Bounds from concavity in the pair-hopping model on the chain at n = 1

Spin-½ electrons move on an infinite one-dimensional lattice. The bonds are j–(j+1). Each site has two bonds.

  H = Σ_bonds [−t T_ij − W P_ij] + Σ_sites (U/2) q_i²,

with T_ij = Σ_σ (c†_iσ c_jσ + h.c.), q_i = n_i − 1 and P_ij = c†_i↑ c†_i↓ c_j↓ c_j↑ + h.c. Here t = 1, W = 0.5 and U = 4. There is n = 1 electron per site, and e is the ground-state energy per site. What do energy bounds at other values of U prove about w = ⟨∂H/∂U⟩ per site, in any ground state at U = 4?

Bounds on e and w are rounded outwards (lower ones down, upper ones up). Gaps come from the printed numbers.

Here w = 0.5⟨q_i²⟩, averaged over equivalent terms. The ground state at U = 4 is a trial state at any other U, so e(U) ≤ e(4) + (U − 4)w. A lower bound at a larger U therefore limits w from below, and one at a smaller U from above.

Lower bounds come from Anderson's argument. In a symmetry-averaged state equivalent terms have equal means, so one cell of H has the same mean as any cluster operator h with the same total coefficient for each type of term. That mean is at least the lowest level of h over all particle numbers. The coefficients are optimized on the sites 0 1 2 3, and then on 0 1 2 3 4 5 6 7, there with T_ij and S_i·S_j allowed on further pairs (S_i the spin at i), in 7 s a point. Upper bounds are from matrix-product states of bond dimension up to 56. The gap between the two is given relative to the energy that the upper bound gains over uncorrelated sites, filled at random so as to minimize just the on-site terms. These have energy 0.

At U = 4, with sites numbered from 1 as listed, the coefficients on four sites round to
  h = −0.5(T_12 + T_34)/2 − 0.5 T_23 − 0.25(P_12 + P_34)/2 − 0.25 P_23 + 0.17(q_1² + q_4²)/2 + 1.83(q_2² + q_3²)/2.
With 0, 1, 2, … electrons the lowest levels are about 2.00, 0.54, −0.45, −0.62, −0.739, −0.62, −0.45, 0.54, 2.00. The proved minimum gives e ≥ −0.7393.

At U = 8, the coefficients on four sites round to
  h = −0.5(T_12 + T_34)/2 − 0.5 T_23 − 0.25(P_12 + P_34)/2 − 0.25 P_23 + 0.18(q_1² + q_4²)/2 + 3.82(q_2² + q_3²)/2.
The levels are about 4.00, 1.56, −0.15, −0.28, −0.399, −0.28, −0.15, 1.56, 4.00. The proved minimum gives e ≥ −0.3988.

The table's other lower bounds, including all those on 8 sites, come from separate certificates that are not shown. Unless stated otherwise, what follows uses the better lower bound in each row.
U | lower bound, 4 sites | lower bound, 8 sites | upper bound | gap
0 | −1.5509 | −1.4240 | – | –
1 | −1.2942 | −1.1698 | – | –
2 | −1.0737 | −0.9539 | −0.9183 | 3.9%
3 | −0.8892 | −0.7774 | – | –
4 | −0.7393 | −0.6401 | −0.6198 | 3.3%
6 | −0.5278 | −0.4590 | – | –
8 | −0.3988 | −0.3530 | −0.3457 | 2.1%
12 | −0.2625 | −0.2387 | – | –
16 | −0.1946 | −0.1794 | – | –

The chords from U = 4 are:
  to 0: w ≤ (−0.6198 + 1.4240)/4 ≤ 0.202
  to 1: w ≤ (−0.6198 + 1.1698)/3 ≤ 0.184
  to 2: w ≤ (−0.6198 + 0.9539)/2 ≤ 0.168
  to 3: w ≤ (−0.6198 + 0.7774) ≤ 0.158
  to 6: w ≥ (−0.4590 + 0.6198)/2 ≥ 0.080
  to 8: w ≥ (−0.3530 + 0.6198)/4 ≥ 0.066
  to 12: w ≥ (−0.2387 + 0.6198)/8 ≥ 0.047
  to 16: w ≥ (−0.1794 + 0.6198)/12 ≥ 0.036
So 0.080 ≤ w ≤ 0.158, from U = 6 and 3. The trial state has 0.112 (uncertified). With four sites the range is 0.055 to 0.225.

At U = 2 the best chords go to 3 and 1: w ≥ (−0.7774 + 0.9183) ≥ 0.140 and w ≤ (−0.9183 + 1.1698) ≤ 0.252, against 0.191 in the trial state.
At U = 8 the best chords go to 12 and 6: w ≥ (−0.2387 + 0.3457)/4 ≥ 0.026 and w ≤ (−0.3457 + 0.4590)/2 ≤ 0.057, against 0.040 in the trial state.
Thus w falls by at least 0.083 from U = 2 to 8. Concavity also fills in the table: e(5) is at least the average of −0.6401 and −0.4590, so at least −0.5496, and at most −0.6198 + 1 × (0.158) ≤ −0.4618.